The saturation field of the spin-(1, ½) Heisenberg zigzag ladder with unequal legs

Each cell n ∈ ℤ has spins aₙ and bₙ of lengths 1 and ½ (ħ = 1), and

H = H₀ − h Sᶻ_total, with H₀ = Σₙ [aₙ·bₙ + bₙ·aₙ₊₁ − aₙ·aₙ₊₁ + 0.5 bₙ·bₙ₊₁].

Bracket h_sat, the least h at which the polarized state is a ground state.

Upper bounds are rounded up.

The polarized state has ⟨H₀⟩ = 2 × 1/2 − 1 + 0.5 × 1/4 = 0.125 per cell. A magnon (one spin lowered by a step) of momentum k costs an eigenvalue of h + T, where the Hermitian matrix T has

T_aa = 1 − 2 cos k, T_bb = −2.5 + 0.5 cos k, T_ab = 0.5√2 (1 + e^(−ik)).

With u = cos k, det(h + T) = h² − 1.5uh − 1.5h − u² + 4.5u − 3.5. This is h(h − 3) at k = 0 and (h − 3)(h + 3) at k = π. Over all k, the largest root in h occurs at k = 0. Below it a magnon lowers the energy, so h_sat ≥ h₁ = 3, where det(h + T) = −(u − 1)(u + 1).

For each spin let ν = s − Sᶻ and β = S⁺/√(2s). Then, summing the quadratic form over sites, H = const + β†(h + T)β + V, with

V = Σₙ [ν(aₙ)ν(bₙ) + ν(bₙ)ν(aₙ₊₁) − ν(aₙ)ν(aₙ₊₁) + 0.5 ν(bₙ)ν(bₙ₊₁) + (h + 1) ν(aₙ)(ν(aₙ) − 1)/2].

Magnons attract through ν(aₙ)ν(aₙ₊₁), so h₁ might not suffice.

From above, H is the sum of the translates of

K = (1/2) (a₁·b₁ + a₂·b₂ + b₁·b₂) + b₁·a₂ − a₁·a₂ − h[(1/2) (aᶻ₁ + aᶻ₂ + bᶻ₁ + bᶻ₂)],

whose polarized state lies below all its states with 1, 2, 3 and 4 magnons beyond h ≈ 4.2774, 2.536, 1.690 and 1.268 respectively (no larger number needs more than the highest of these), so h_sat ≤ 4.278. Adding to K the best terms that cancel between translates gives 3.00001.

So 3 ≤ h_sat ≤ 3.00001, which is within 0.00001 of h₁. The upper bound comes from K with the best terms added, by a separate certificate that is not printed.

With coupling g on bₙ·bₙ₊₁, the cluster a₁…b₃ confirms each h₁ as h_sat to 0.00001:

g | h₁ | reached at
0.25 | 3 | k = 0
0.75 | 3.5 | k = π
1 | 4 | k = π
1.5 | 5 | k = π
2 | 6 | k = π